Stability against breakup of charges (−1, −1, −1, +2, +2) of masses (10, 10, 10, 1, 1)

Five point charges move in continuous three-dimensional space, with H = Σ pᵢ²/2mᵢ + Σᵢ<ⱼ qᵢqⱼ/rᵢⱼ and ħ = 1. Particles 1 to 5 have charges −1, −1, −1, +2, +2 and masses 10, 10, 10, 1, 1. E is the bottom of the spectrum, at zero total momentum. No exclusion principle is imposed, as if identical particles were bosons or all had different internal states. Labels such as 14 name groups of particles. Is there a bound state, and by how much?

All bounds are rounded outwards (lower ones down, upper ones up), with T and the required −V rounded up. Percentages come from the printed numbers and, except the first trial function's, are rounded down.

By the HVZ theorem the continuum starts at the lowest breakup into two fragments. A trial energy proves binding only against lower bounds on those. A fragment with no attraction counts as 0, and a pair with attraction −g/r and ν = 1/mᵢ + 1/mⱼ has −g²/(2ν). Triples are bounded below by a verified local energy (Barta) or by their pairs, and quadruples by a splitting into triples. Upper bounds come from Gaussians or from their own breakups. Rounded outwards:
14, 15, 24, 25, 34, 35: g = 2, ν = 1.1, energy [−1.8182, −1.8181]
124, 125, 134, 135, 234, 235: [−3.0179, −3.0029], at least 65% below its pair 14
145, 245, 345: [−1.8213, −1.8181], not shown to be below its pair 14
1234, 1235: [−3.6464, −3.1794]
1245, 1345, 2345: [−5.0581, −3.6363]

The breakups, up to symmetry, are:
fragments | their charges | energy
124 + 35 | 0, +1 | [−4.8361, −4.8210]
1245 + 3 | +2, −1 | [−5.0581, −3.6363]
1234 + 5 | −1, +2 | [−3.6464, −3.1794]
145 + 23 | +3, −2 | [−1.8213, −1.8181]
123 + 45 | −3, +4 | 0
The threshold is in [−5.0581, −4.8210]. If the lowest breakup has oppositely charged fragments, their 1/r tail binds them. So it's enough to get below the breakups whose fragments aren't oppositely charged, which lie at or above −4.8361 (124 + 35).

A first trial function is exp(−Σ aᵢⱼrᵢⱼ²), with a₁₄ = a₁₅ = a₂₄ = a₂₅ = a₃₄ = a₃₅ = 0.30 and the rest zero. Its kinetic energy is (3/2)Σaν ≈ (3/2)(6 × 0.30 × 1.1) ≈ 2.97. Each ⟨1/r⟩ is √(8/(πΩ)), where Ω is the pair's resistance in a network of conductances aᵢⱼ: Ω₁₂ = Ω₁₃ = Ω₂₃ = 3.333, Ω₁₄ = Ω₁₅ = Ω₂₄ = Ω₂₅ = Ω₃₄ = Ω₃₅ = 2.222, Ω₄₅ = 2.222. The potential energy is 3 × 0.8741 − 12 × 1.071 + 4 × 1.071 ≈ −5.95. The total, about −2.98, is 41% short of −5.0581.

Sums of such Gaussians, symmetrized and with every aᵢⱼ locally optimized as a random search adds terms, under a growing cap on their widths, give in ball arithmetic the upper bounds U. Margins are relative, and rounded down.
Gaussians | U | margin below −5.0581 | below −4.8210 (no proof) | seconds
1 | −4.89 | −3.33% | 1.43% | 0.03
4 | −5.40 | 6.75% | 12.0% | 0.2
12 | −5.54 | 9.52% | 14.9% | 1.3
35 | −5.5622 | 9.96% | 15.3% | 3.6
100 | −5.5649 | 10.0% | 15.4% | 12
300 | −5.5652 | 10.0% | 15.4% | 77

U first passes −5.0581 with four Gaussians. The system is bound, by at least 0.507. A separate splitting of H into triples gives E ≥ −8.701, so the binding energy is at most 3.88.

In the last trial state (⟨1/r⟩ is rounded so as to raise the energy, and ⟨r⟩ is uncertified):
pairs | qᵢqⱼ | ⟨1/r⟩ | ⟨r⟩ | ⟨r⟩ of the pair alone
12, 13, 23 | +1 | 1.3663 | 0.886 | –
14, 15, 24, 25, 34, 35 | −2 | 1.6069 | 0.903 | 0.825
45 | +4 | 1.0136 | 1.23 | –
Its potential energy is thus V ≤ −11.129, and its kinetic energy is found to be T ≤ 2.8485/m₁ + 2.8485/m₂ + 2.8485/m₃ + 2.3554/m₄ + 2.3554/m₅. For other masses the same state, best dilated, gives E ≤ −V²/(4T). That proves binding if it's below each breakup whose fragments don't have opposite charges, since a 1/r tail binds any that do. For a fragment of three or more, lighter particles keep the lower bound, and ones f times as heavy at worst multiply it by f. For example:
change | T | E ≤ | those breakups ≥ | verdict
m₁ × 0.8 | 5.6366 | −5.493 | −4.837 (124 + 35) | bound
m₁ × 1.25 | 5.5084 | −5.621 | −5.591 (124 + 35) | bound
m₄ × 0.8 | 6.1542 | −5.031 | −4.837 (124 + 35) | bound
m₄ × 1.25 | 5.0943 | −6.078 | −5.591 (124 + 35) | bound
m₁, m₂ and m₃ × 0.8 | 5.7790 | −5.357 | −4.796 (124 + 35) | bound
m₁, m₂ and m₃ × 1.25 | 5.3945 | −5.739 | −5.625 (124 + 35) | bound
m₄ and m₅ × 0.8 | 6.7431 | −4.591 | −4.500 (124 + 35) | bound
m₄ and m₅ × 1.25 | 4.6232 | −6.697 | −5.995 (124 + 35) | bound
At the original masses it's enough that −V ≥ 10.612 > √(4 × 5.5654 × 5.0581). The repulsions add up to at most 8.154 and can only raise thresholds, so they could all be 6.3% stronger.